One electron on the bare nuclei of C₄H₆NP (SMILES N#CC1(P)CC1)

The 12 nuclei of C₄H₆NP are fixed by this idealized Z-matrix, in bohr and degrees:
N1
C2 N1 2.2
C3 C2 2.7 N1 180
P4 C3 3.5 C2 115
C5 C3 2.85 C2 119 P4 145
C6 C5 2.85 C3 60 C2 110
H7 P4 2.7 C3 98 C2 −50
H8 P4 2.7 C3 98 C2 50
H9 C5 2.05 C3 119 C6 −105
H10 C5 2.05 C3 120 C6 105
H11 C6 2.05 C3 119 C5 105
H12 C6 2.05 C3 120 C5 −105
One nonrelativistic electron in ℝ³ has H = −½Δ − Σ Zᵢ/rᵢ in atomic units. We enclose the deepest levels of this ion, C₄H₆NP⁵¹⁺.

Bounds are rounded outwards (lower ones down, upper ones up). Percentages come from the printed numbers.

Near a nucleus Z, the other 11 attract by Φ + U₁ + U₂ + …, where the multipole Uₗ has the angular mean square (Mₗrˡ)²/(2l+1), so M₁ is the field. Its 1s level should be near e = −Z²/2 − Φ. Distances are shown rounded, but all sums use them unrounded.
P4: Φ = 7/7.12 + 6/5.25 + 6/3.5 + 6/5.41 + 6/5.38 + 2×1/2.7 + 1/7.20 + 1/5.60 + 1/7.17 + 1/5.55 ≈ 7.443, so e ≈ −119.943. The fields, 0.49 from C3, 0.22 from C2, 0.21 from C6, 0.21 from C5 and 7 more, combine to M₁ = 1.20; M₂ = 0.186 and M₃ = 0.063.

Cutting space into disjoint balls and their exterior, with Neumann conditions, lowers every level. For a nucleus alone in a ball of radius d, the slopes of hydrogen's regular s and p solutions at Zd give floors, in units of Z²: P (d = 1) has its first two levels above −0.501×225 and −0.126×225; N (d = 0.7) has no level under −0.508×49; C (d = 0.7) has no level under −0.522×36; H (d = 0.6) has no level under −2.557. In P4's ball the others attract by at most Σ Z/(distance − 1) ≈ 7/6.12 + 6/4.25 + 6/2.5 + 6/4.41 + 6/4.38 + 2×1/1.7 + 1/6.20 + 1/4.60 + 1/6.17 + 1/4.55, which rounds up to 9.7. The exterior's potential is harmonic, so it is lowest on some ball's surface. For each ball, here are that attraction, the floors under its first two levels, and the floor under the potential on its surface.
ball | others | first | second | surface
N1 | 10.7 | −35.6 | – | −20.7
C2 | 15.2 | −34.0 | – | −23.8
C3 | 17.3 | −36.1 | – | −25.9
P4 | 9.7 | −122.5 | −38.1 | −24.7
C5, C6 | 13.8 | −32.6 | – | −22.4
H7 (the worst H) | 13.8 | −16.4 | – | −15.5
So at most one level lies under ρ = −38.1, set by P4's second level, and the ground energy is at least −122.5, against −1352 for the united atom. The balls tried give no ρ a full hartree above the 1s levels of C and N, so those aren't enclosed.

With that count, Temple's lower bound lies about σ²/(−38.1 − e) under the energy of a trial function with variance σ². A plain 1s has σ² ≈ M₁²/Z² + 9M₂²/2Z⁴ + 45M₃²/Z⁶. The factor 1 + Σ Uₗ(1/(lZ²) + r/((l+1)Z)), over l ≤ L, cancels those multipoles and gains about 9M₁²/4Z⁴ + 15M₂²/2Z⁶ + 525M₃²/8Z⁸.
P4: σ² ≈ 1.20²/225 + 0.186²/11250 + 0.063²/253125 ≈ 0.0064, and with every remainder bounded it is at most 0.0065, costing 0.0065/81.8 = 7.9×10⁻⁵. Polarizing gains 6.4×10⁻⁵ + 2.3×10⁻⁸ + 1.0×10⁻¹⁰, and leaves σ² ≤ 3.5×10⁻⁶, 4.7×10⁻⁸, 3.0×10⁻⁸ for L = 1, 2, 3.

Temple's and Ritz's bounds take 0.1 s of interval arithmetic. The table has the level's enclosure without polarization, its widths before rounding as L grows, and the best enclosure.
level | near | L=0 | widths at L=1, 2, 3 | best | width/Φ
1 | P4 | [−119.943298, −119.943218] | 4×10⁻⁸, 5×10⁻¹⁰, 3×10⁻¹⁰ | [−119.943282776, −119.943282774] | 3×10⁻⁸%

To more digits P4's e is in [−119.9432187, −119.9432186], so level 1 lies between 6.40×10⁻⁵ and 6.42×10⁻⁵ below it. The balls' −122.5 was 2.1% too low.